Quantum free energy of a crystal with the Heusler structure at T = 1/10

An infinite crystal has lattice vectors (0, 2, 2), (2, 0, 2) and (2, 2, 0), with A of mass 1 at (0, 0, 0), B of mass 4 at (1, 1, 1), (3, 3, 3) and C of mass 6 at (2, 2, 2). Each pair along a unit vector n has energy ½κ(n·(u − u′))² in its displacements, with κ = 3 at distance √3 and κ = 1 at distance 2. With ħ and Boltzmann's constant 1, bound W, the excess of the quantum over the classical free energy per mode.

Bounds are rounded outwards (lower ones down, upper ones up), and the gaps between them come from the printed numbers.

W is the mean of g = T ln(sinh y/y), y = 5√x, over the eigenvalues x = ω² of D, the matrix of force constants with each row divided by the mass of its site. As a sum of T ln(1 + x/ν²) over Matsubara frequencies ν, g(x) has derivatives of alternating sign. Since (a − b)² ≤ 2a² + 2b² for each spring, x is at most twice the highest ω² of one atom with the rest clamped, so x ≤ 20.

Site A has eight springs of 3 to mass 4 and six springs of 1 to mass 6, so its own block of D has eigenvalues 10, 10, 10 and it adds to tr D² 3×10² + 8×9/4 + 6×1/6 = 319.
Each of the two sites B has four springs of 3 to mass 6, four springs of 3 to mass 1 and six springs of 1 to mass 4, so its own block of D has eigenvalues 5/2, 5/2, 5/2 and it adds to tr D² 3×(5/2)² + 4×3/8 + 4×9/4 + 6×1/16 = 237/8.
Site C has eight springs of 3 to mass 4 and six springs of 1 to mass 1, so its own block of D has eigenvalues 5/3, 5/3, 5/3 and it adds to tr D² 3×(5/3)² + 8×3/8 + 6×1/6 = 37/3.

For k = 0, 1, …, the moments mₖ = ⟨xᵏ⟩ begin 1, 25/6, 4687/144, 278785/864, 70711891/20736, then about 36633.8. The means of (20 − x)xᵏ begin 95/6, 7313/144, 283655/864, 63104909/20736, then about 31568.3. These means, and the rules and series below, use the unrounded moments.

A Gauss, Radau or Lobatto rule replaces the spectrum by a few weighted nodes with the same moments up to order K, fixing none, one or both ends of x's range as nodes. The others are the roots of a polynomial that is orthogonal under the weight which vanishes at those ends. The rule integrates a Hermite interpolant of g, whose remainder has one sign, so rules with a node at 0 give lower bounds and the others upper bounds.
K = 1: Lobatto gives (19/24) g(0) + (5/24) g(20), so W ≥ 0.386.
   Gauss gives g(25/6), so W ≤ 0.720.
K = 2: Radau gives 0.4666 g(0) + 0.5334 g(4687/600), so W ≥ 0.567.
   Radau gives 0.94288 g(3.2075) + 0.05712 g(20) ≈ 0.5723 + 0.1060, so W ≤ 0.679.
K = 3: Lobatto gives 0.3989 g(0) + 0.5804 g(6.465) + 0.02073 g(20) ≈ 0 + 0.550 + 0.038, so W ≥ 0.588.
   Gauss, from the roots of 104976x² − 1292880x + 1970177, gives 0.7275 g(1.782) + 0.27249 g(10.534) ≈ 0.2970 + 0.3474, so W ≤ 0.645.
K = 4: Radau, from the roots of x² − 13.0031x + 24.1357, gives 0.1038 g(0) + 0.64304 g(2.2431) + 0.253184 g(10.7600) ≈ 0 + 0.30750 + 0.32688, so W ≥ 0.6343.
   Radau, from the roots of x² − 12.0318x + 17.8564, gives 0.71768 g(1.7340) + 0.28078 g(10.298) + 0.001538 g(20) ≈ 0.287522 + 0.353128 + 0.002855, so W ≤ 0.6436.

Gaps are relative to the last row's midpoint, W ≈ 0.639, and some odd K are skipped.
K | W ≥ | W ≤ | gap/W
5 | 0.6350 | 0.6399 | 0.77%
6 | 0.6376 | 0.6397 | 0.33%
7 | 0.6381 | 0.6395 | 0.22%
8 | 0.63885 | 0.63940 | 0.086%
10 | 0.63910 | 0.63921 | 0.017%
12 | 0.639126 | 0.639173 | 0.0074%
These rules and 12 exact moments took 2 s. The Wigner–Kirkwood series begins with about 1.736 − 11.30 + 177.8 − 3524 ≈ −3356, with growing terms. At K = 8, knowing only x ≤ 40 gives W ≤ 0.63942, and having no ceiling W ≤ 0.63944, which multiply the gap by 1.0 and 1.1.

Doubling the mass of every B changes the moments to 1, 85/24, 16363/576, 1948319/6912, 962837779/331776, …, and K = 12 then gives 0.546919 ≤ W′ ≤ 0.546942. The reduced isotopic partition-function ratio r per B has ln r = 6(W − W′)/T, so 5.5310 ≤ ln r ≤ 5.5353, where Bigeleisen and Mayer's first-order formula gives 15.6.